The anatomy of a DQG certificate for protonated hydrogen cyanide (HCNH⁺) with C–N at 1.7 Å, (10e, 10o)

The model geometry is linear, with these bond lengths in Å: C–N 1.14; C–H1 1.10; N–H2 1.02. From there C–N is set to 1.7 Å, the pieces moving rigidly. H is the Coulomb Hamiltonian of 10 electrons in the 10 natural orbitals of a ¹A₁ CASSCF/cc-pVDZ solution, with 2 inner orbitals (2 a₁) kept full. This finite model is defined by its integrals in double precision, and its lower bounds say nothing about the continuum.

Orbitals (C2v labels; main atomic weights):
1 (a₁): σ(N–H2); N 2s 53%, H2 1s 27%
2 (a₁): σ(C–H1); C 2s 42%, H1 1s 34%
3 (a₁): σ(C–N); N 2p 41%, C 2p 23%, C 2s 17%
4 (b₁), 5 (b₂): π(C–N); N 2p 62%, C 2p 38%
6 (b₁), 7 (b₂): π*(C–N); C 2p 61%, N 2p 38%
8 (a₁): σ*(C–N); C 2s 29%, C 2p 26%, N 2p 19%
9 (a₁): σ*(C–H1, N–H2); H2 1s 31%, H1 1s 27%, C 2p 11%
10 (a₁): σ*(C–N, C–H, N–H); H2 1s 30%, H1 1s 28%, C 2p 17%

The determinant Φ with occupations |2222200000⟩ lies at −92.7695 hartree. E is H's lowest singlet eigenvalue, in millihartree (mEh) from there, and −E will be called the correlation energy. Which spin and symmetry blocks of the D, Q and G conditions carry the lower bound, and which squares hold its slack?

Energy bounds are rounded outwards (lower ones down, upper ones up). The gaps and percentages that follow come from the printed numbers, except the channels' shares in Φ and Ψ, which are rounded to add up to 100%.

⟨H⟩ is linear in the one- and two-electron density matrices (the moments), so its minimum under conditions that every state obeys is a lower bound, here certified in interval arithmetic. The minimizing moments are called the optimum. With annihilators a, occupations n = a†a and their total N, ⟨B†B⟩ ≥ 0 for any linear combination B of monomials aa (D), a†a† (Q) or a†a (G). For aaa (T1) or a†aa (T2), the three-electron terms cancel in ⟨B†B + BB†⟩ ≥ 0. T2′ is ⟨B†B + CC†⟩ ≥ 0, where C is of type a†aa and B adds single annihilators to it. The moments are spin-invariant, and obey the sum rules ⟨X(N − 10)⟩ = ⟨XS_z⟩ = 0 for X = 1 or a†a. So the 10 electrons form 15 singlet and 30 triplet pairs, as do the 10 holes. The singlet operators are P(p,q) = (a_p↑a_q↓ + a_q↑a_p↓)/√2, P(p,p) = a_p↑a_p↓ and C(p,q) = (a†_p↑a_q↑ + a†_p↓a_q↓)/√2, and the triplets are represented by R(p,q) = a_p↑a_q↑ and M(p,q) = a†_p↑a_q↓. Each condition thus splits into a singlet and a triplet channel, which are matrices with a row for each operator.

Full CI (5,180 ¹A₁ functions) gives a state Ψ with the leading weights |2222200000⟩ 0.711, |2220220000⟩ 0.061, |2222002000⟩ 0.061, |2221111000⟩ 0.054, |2211210100⟩ 0.018, |2212101100⟩ 0.018 and occupations 1.980, 1.972, 1.918, 1.740, 1.740, 0.258, 0.258, 0.097, 0.021, 0.017. Ψ proves E ≤ −313.12 and is numerically exact, so a lower bound's gap to that is its own slack. DQG gives E ≥ −362.6 in 0.8 s, a gap of 49.48 mEh, or 16% of the correlation energy.

The multipliers found write H − L = Σ w B†B, with L the bound and w ≥ 0 in mEh, up to the sum rules and the spin average. So in Φ the squares add up to −L = 362.6 mEh. These are the largest, with the leading terms of each normalized B (all such details are uncertified).
block | terms of B that annihilate Φ | its other terms | w | ⟨B†B⟩ in Φ | product
G singlet A₁ | 0.39 C(3,8) + 0.36 C(9,10) + 0.32 C(4,6) + … | 0.34 C(2,2) − 0.29 C(1,1) + 0.21 C(6,4) − 0.21 C(7,5) + 0.12 C(8,3) + … | 1929 | 0.10 | 193
Q singlet A₁ | 0.58 P†(1,1) + 0.44 P†(3,3) + 0.29 P†(2,2) + … | 0.14 P†(6,6) + 0.14 P†(7,7) + 0.11 P†(8,8) + 0.04 P†(9,9) + 0.03 P†(10,10) + … | 423 | 0.054 | 22.8
G singlet A₁ | 0.45 C(1,9) − 0.37 C(1,10) + 0.30 C(3,9) + … | 0.26 C(1,1) − 0.19 C(3,3) + 0.07 C(2,2) − 0.07 C(4,4) − 0.07 C(5,5) + … | 881 | 0.015 | 13.2
G triplet A₁ | 0.69 M(1,9) − 0.55 M(1,10) + 0.24 M(2,10) + … | −0.07 M(6,4) + 0.07 M(7,5) + 0.05 M(10,1) − 0.05 M(9,1) + 0.03 M(10,3) + … | 760 | 0.017 | 12.9
That is 67% of the sum.

In Ψ they add up to the gap, and the bound would be exact if every B annihilated Ψ. These are the largest there.
block | terms of B that annihilate Φ | its other terms | w | ⟨B†B⟩ in Ψ | product
G singlet A₁ | 0.39 C(3,8) + 0.36 C(9,10) + 0.32 C(4,6) + … | 0.34 C(2,2) − 0.29 C(1,1) + 0.21 C(6,4) − 0.21 C(7,5) + 0.12 C(8,3) + … | 1929 | 0.0037 | 7.14
Q triplet A₁ | 0.89 R†(3,8) − 0.31 R†(2,8) − 0.16 R†(2,9) + … | none above 0.01 | 259 | 0.0066 | 1.71
G triplet A₂ | 0.69 M(4,7) + 0.69 M(5,6) + … | 0.14 M(6,5) + 0.14 M(7,4) | 93.5 | 0.018 | 1.68
G singlet A₁ | 0.34 C(3,10) − 0.33 C(2,8) + 0.32 C(8,10) + … | 0.33 C(2,2) − 0.25 C(3,3) − 0.06 C(8,3) − 0.05 C(6,4) + 0.05 C(7,5) + … | 541 | 0.0030 | 1.62
That is 25% of the sum.

Each channel's share of those two sums, over all its squares before rounding, and the bound without it:
channel | rows | in Φ | in Ψ | E ≥ without it | factor on the gap
D singlet | 55 | 4% | 6% | −370.9 | ×1.17
D triplet | 45 | < 1% | 4% | −364.2 | ×1.03
Q singlet | 55 | 15% | 15% | −389.6 | ×1.55
Q triplet | 45 | < 1% | 5% | −364.0 | ×1.03
G singlet | 100 | 70% | 52% | −3671 | ×67.9
G triplet | 100 | 11% | 18% | −387.6 | ×1.51

Without the G singlet, the optimum violates G, for example on orbitals 4 [π(C–N)] and 6 [π*(C–N)]. Take B₁ = a†₆↓a₄↓ and B₂ = a†₄↑a₆↑.
rounded mean of | Ψ | optimum
B₁†B₁ = n₄↓(1−n₆↓) = n₄↓ − n₄↓n₆↓ | 0.849 | 0.141
B₂†B₂ = (1−n₄↑)n₆↑ = n₆↑ − n₄↑n₆↑ | 0.109 | 0.062
B₁†B₂ = a†₄↓a₆↓a†₄↑a₆↑ = a†₄↑a†₄↓a₆↓a₆↑ | −0.255 | −0.285
In the last column the cross term's size exceeds the Cauchy–Schwarz limit √(0.141×0.062) = 0.093. For B = B₁ + B₂, ⟨B†B⟩ = 0.141 + 0.062 − 2×0.285 = −0.367, against 0.448 in Ψ.

Without the Q singlet, the optimum violates Q, for example on orbitals 4, 5 [π(C–N)] and 6 [π*(C–N)]. Take B₁ = a†₆↑a†₆↓, B₂ = a†₅↑a†₅↓ and B₃ = a†₄↑a†₄↓.
rounded mean of | Ψ | optimum
B₁†B₁ = (1−n₆↑)(1−n₆↓) = 1 − n₆↑ − n₆↓ + n₆↑n₆↓ | 0.826 | 0.816
B₂†B₂ = (1−n₅↑)(1−n₅↓) = 1 − n₅↑ − n₅↓ + n₅↑n₅↓ | 0.085 | 0.069
B₃†B₃ = (1−n₄↑)(1−n₄↓) = 1 − n₄↑ − n₄↓ + n₄↑n₄↓ | 0.085 | 0.069
B₁†B₂ = a₆↓a₆↑a†₅↑a†₅↓ = a†₅↑a†₅↓a₆↓a₆↑ | −0.016 | −0.025
B₁†B₃ = a₆↓a₆↑a†₄↑a†₄↓ = a†₄↑a†₄↓a₆↓a₆↑ | −0.255 | −0.257
B₂†B₃ = a₅↓a₅↑a†₄↑a†₄↓ = a†₄↑a†₄↓a₅↓a₅↑ | 0.010 | −0.056
For B = B₁ + 2B₂ + 3B₃, the last column gives ⟨B†B⟩ = 0.816 + 4×0.069 + 9×0.069 − 4×0.025 − 6×0.257 − 12×0.056 = −0.601, against 0.457 in Ψ.

Without the G triplet, the optimum violates G, for example on orbitals 6, 7 [π*(C–N)]. Take B₁ = a†₇↑a₇↓ and B₂ = a†₆↑a₆↓.
rounded mean of | Ψ | optimum
B₁†B₁ = (1−n₇↑)n₇↓ = n₇↓ − n₇↑n₇↓ | 0.045 | 0.021
B₂†B₂ = (1−n₆↑)n₆↓ = n₆↓ − n₆↑n₆↓ | 0.045 | 0.021
B₁†B₂ = a†₇↓a₇↑a†₆↑a₆↓ = a†₆↑a†₇↓a₇↑a₆↓ | −0.028 | −0.035
In the last column the cross term's size exceeds the Cauchy–Schwarz limit √(0.021×0.021) = 0.021. For B = B₁ + B₂, ⟨B†B⟩ = 0.021 + 0.021 − 2×0.035 = −0.028, against 0.034 in Ψ.

Without the D singlet, the optimum violates D, for example on orbitals 4 [π(C–N)] and 6 [π*(C–N)]. Take B₁ = a₄↓a₄↑ and B₂ = a₆↓a₆↑.
rounded mean of | Ψ | optimum
B₁†B₁ = n₄↑n₄↓ | 0.825 | 0.806
B₂†B₂ = n₆↑n₆↓ | 0.085 | 0.062
B₁†B₂ = a†₄↑a†₄↓a₆↓a₆↑ | −0.255 | −0.251
In the last column the cross term's size exceeds the Cauchy–Schwarz limit √(0.806×0.062) = 0.224. For B = B₁ + 3B₂, ⟨B†B⟩ = 0.806 + 9×0.062 − 6×0.251 = −0.142, against 0.060 in Ψ.

Without the D triplet, the optimum violates D, for example on orbitals 2 [σ(C–H1)], 9 [σ*(C–H1, N–H2)] and 10 [σ*(C–N, C–H, N–H)]. Take B₁ = a₉↑a₂↑ and B₂ = a₁₀↑a₂↑.
rounded mean of | Ψ | optimum
B₁†B₁ = n₂↑n₉↑ | 0.0065 | 0.0043
B₂†B₂ = n₂↑n₁₀↑ | 0.0049 | 0.0034
B₁†B₂ = n₂↑a†₉↑a₁₀↑ | −0.0032 | −0.0045
In the last column the cross term's size exceeds the Cauchy–Schwarz limit √(0.0043×0.0034) = 0.0038. For B = B₁ + B₂, ⟨B†B⟩ = 0.0043 + 0.0034 − 2×0.0045 = −0.0013, against 0.0050 in Ψ.

Dropping a single symmetry block of G gives these lower bounds, and factors on the gap.
symmetry | rows | singlet | triplet
A₁ | 44 | −3670 (×67.8) | −387.4 (×1.50)
A₂ | 8 | −366.0 (×1.07) | −363.4 (×1.02)
B₁ | 24 | −378.4 (×1.32) | −362.6 (×1.00)
B₂ | 24 | −378.4 (×1.32) | −362.6 (×1.00)

Adding three-index channels to DQG, one at a time:
added | rows | E ≥ | gap closed | seconds
T1 doublet | 330 | −339.7 | 46% | 1.0
T1 quartet | 120 | −359.8 | 5.7% | 0.5
T2′ doublet | 1010 | −319.86 | 86% | 9.3
T2′ quartet | 450 | −346.1 | 33% | 1.3
all four | 1910 | −319.83 | 86% | 9.5